Onsager's lower bound for U¹⁰⁺

The uranium ion U¹⁰⁺ has 82 electrons and a fixed nucleus, with H = Σᵢ(−½∇ᵢ² − 92/rᵢ) + W (continuum, nonrelativistic, atomic units), where W sums 1/rᵢⱼ over 3321 pairs. Bound its lowest energy E by replacing W with a one-electron potential.

Bounds are rounded outwards (lower ones down, upper ones up). Gaps and percentages come from the printed numbers.

The Hartree–Fock determinant [Xe] 4f¹⁴ 5d¹⁰ 5f² 6s² ³H gives E ≤ −25641. Its repulsion, 9144, is a spherical Hartree energy of 9571 less X = 427 for exchange and self-interaction. Dropping W leaves hydrogenic shells with 2, 8, 18, 32 and 22 electrons, so E ≥ −92²(2/2 + 8/8 + 18/18 + 32/32 + 22/50) ≥ −37581.

Smear each electron into a unit cloud ∝ exp(−|x − xᵢ|²/s²). By Newton's theorem two clouds repel by at most 1/rᵢⱼ, and the 82 clouds minus any screening charge σ have positive Coulomb energy, a square that we drop. If σ is a sum of Gaussians with charges q and radii a,

W ≥ Σᵢu(rᵢ) − D,  u(r) = Σq erf(r/√(a² + s²))/r − 1/(√(2π)s),  D = ΣΣqq′/√(π(a² + a′²)).

The electrons are now independent, so E is at least the sum of the 82 lowest levels of −½∇² − 92/r + u, less D. One Gaussian, with q = 65.3, a = 0.21 and s = 0.056, makes u = 65.3 erf(r/√0.047236)/r − 1/(0.056√(2π)) and D = 65.3²/(0.21√(2π)) ≤ 8100.60. Sturm counts bound the levels from below, per electron: 1s² −3900.95, 2s² −737.51, 2p⁶ −734.33, 3s² −189.53, 3p⁶ −183.86, 3d¹⁰ −171.72, 4s² −61.58, 4p⁶ −57.27, 4d¹⁰ −48.04, 5s² −34.61, 4f¹⁴ −33.03, 5p⁶ −32.84, 5d¹⁰ −29.33, 5f⁴ −23.87, so E ≥ −18946.96 − 8100.60 ≥ −27048.

Mean radii run from 0.016 to 1.5, so let each electron take, at each r, the allowed s that makes u largest. Each row refits the parameters (the first four rows start from the later ones), and its gap is measured from −25641.

Gaussians in σ | total charge | allowed widths | E ≥ | gap | gap/X | seconds
1 | 65.3 | 0.056 | −27048 | 1407 | 3.30 | 0.8
5 | 81.6 | 0.043 | −26518 | 877 | 2.05 | 0.8
4 | 81.6 | 0.026, 0.089 | −26215 | 574 | 1.34 | 0.9
5 | 81.8 | 0.019, 0.047, 0.12 | −26139 | 498 | 1.17 | 1
1 | 63.1 | all | −26793 | 1152 | 2.70 | 0.4
2 | 74.9 | all | −26144 | 503 | 1.18 | 0.5
3 | 79.7 | all | −26071 | 430 | 1.01 | 1
4 | 81.4 | all | −26056 | 415 | 0.972 | 2
5 | 81.6 | all | −26054 | 413 | 0.967 | 3

Of the first row's gap, more Gaussians alone remove 38%, free widths alone 18%, and both 71%.

With the single width 0.043, (q, a) = (1.4, 0.041), (4.1, 0.057), (14.9, 0.1), (35.3, 0.27), (25.9, 0.75) gives D ≤ 9070.11 and, per electron, the lower bounds 1s² −3814.87, 2s² −681.14, 2p⁶ −670.23, 3s² −177.88, 3p⁶ −169.06, 3d¹⁰ −149.04, 4s² −53.69, 4p⁶ −49.25, 4d¹⁰ −40.09, 4f¹⁴ −26.85, 5s² −22.07, 5p⁶ −20.32, 5d¹⁰ −17.08, 6s² −14.44, 6p² −13.87, so E ≥ −17447.08 − 9070.11 ≥ −26518.

The last row's (q, a) = (1.8, 0.016), (5.8, 0.046), (14.8, 0.11), (33.8, 0.28), (25.4, 0.73) gives D ≤ 9484.15 (the unrounded sum of self-energies near 80.8, 292, 794, 1628, 353 and cross terms near 242, 270, 245, 70.7, 812, 780, 227, 1876, 575, 1239). At a few radii, with one term for each Gaussian and the smeared electron's self-energy last, adding the terms as rounded:

r | best s | u(r) | screened charge 92 − ru
0.01 | 0.011 | 96 + 136 + 151 + 136 + 39 − 36 = 522 | 86.8
0.03 | 0.017 | 56 + 119 + 146 + 135 + 39 − 23 = 472 | 77.8
0.1 | 0.036 | 18.0 + 57.1 + 115.2 + 129.7 + 39.0 − 11.1 = 347.9 | 57.2
0.3 | 0.085 | 6.0 + 19.3 + 49.2 + 96.1 + 36.9 − 4.7 = 202.8 | 31.2
1 | 0.31 | 1.80 + 5.80 + 14.80 + 33.78 + 23.51 − 1.29 = 78.40 | 13.6
3 | 1.2 | 0.60 + 1.93 + 4.93 + 11.26 + 8.45 − 0.33 = 26.84 | 11.5

Its lowest levels, beside those of the bare nucleus:

subshell | electrons | −92²/2n² | level ≥ | running sum
1s | 2 | −4232 | −3726.08 | −7452.16
2s | 2 | −1058 | −655.86 | −8763.88
2p | 6 | −1058 | −636.54 | −12583.12
3s | 2 | −470 | −171.21 | −12925.54
3p | 6 | −470 | −161.39 | −13893.88
3d | 10 | −470 | −142.57 | −15319.58
4s | 2 | −265 | −48.08 | −15415.74
4p | 6 | −265 | −43.46 | −15676.50
4d | 10 | −265 | −34.69 | −16023.40
4f | 14 | −265 | −22.48 | −16338.12
5s | 2 | −169 | −14.98 | −16368.08
5p | 6 | −169 | −13.13 | −16446.86
5d | 10 | −169 | −9.83 | −16545.16
6s | 2 | −118 | −6.30 | −16557.76
5f | 2 | −169 | −5.89 | −16569.54

So E ≥ −16569.54 − 9484.15 ≥ −26054, and the gap of 413 is 1.6% of the upper bound's size and 4.5% of the repulsion. Deleting each Gaussian in turn, without refitting, costs 81, 394, 1192, 2195 and 409.

Evaluating each step in the determinant splits the gap (uncertified):

source | first row | last row
smearing | 582 | 179
square: clouds about their spherical mean | 322 | 230
square: that mean minus σ | 407 | 1
the rest: orbital relaxation, mesh and rounding | 96 | 3

The hole energy, u minus the potential of σ, stands in for exchange. Per electron:

orbital | ⟨r⟩ | s there | exchange | hole energy | ratio
1s | 0.016 | 0.013 | −32.4 | −49.6 | 1.5
2s | 0.069 | 0.028 | −13.6 | −23.5 | 1.7
2p | 0.058 | 0.025 | −13.5 | −26.1 | 1.9
3s | 0.17 | 0.054 | −6.99 | −12.7 | 1.8
3p | 0.16 | 0.051 | −6.86 | −13.3 | 1.9
3d | 0.14 | 0.046 | −6.72 | −14.1 | 2.1
4s | 0.36 | 0.099 | −3.79 | −6.87 | 1.8
4p | 0.36 | 0.099 | −3.64 | −6.96 | 1.9
4d | 0.36 | 0.099 | −3.37 | −6.96 | 2.1
4f | 0.35 | 0.097 | −2.94 | −6.82 | 2.3
5s | 0.75 | 0.22 | −1.69 | −3.24 | 1.9
5p | 0.78 | 0.23 | −1.53 | −3.11 | 2.0
5d | 0.86 | 0.26 | −1.21 | −2.81 | 2.3
5f | 1.1 | 0.35 | −0.876 | −2.13 | 2.4
6s | 1.5 | 0.52 | −0.472 | −1.36 | 2.9

Summed over the determinant's electrons, hole energies overshoot exchange by 34, 95, 124, 116, 31 and 1.8 in shells n = 1, 2, 3, 4, 5 and 6. The gap is 78 times the 5f orbital's binding energy, 5.30, far too coarse for ionization energies.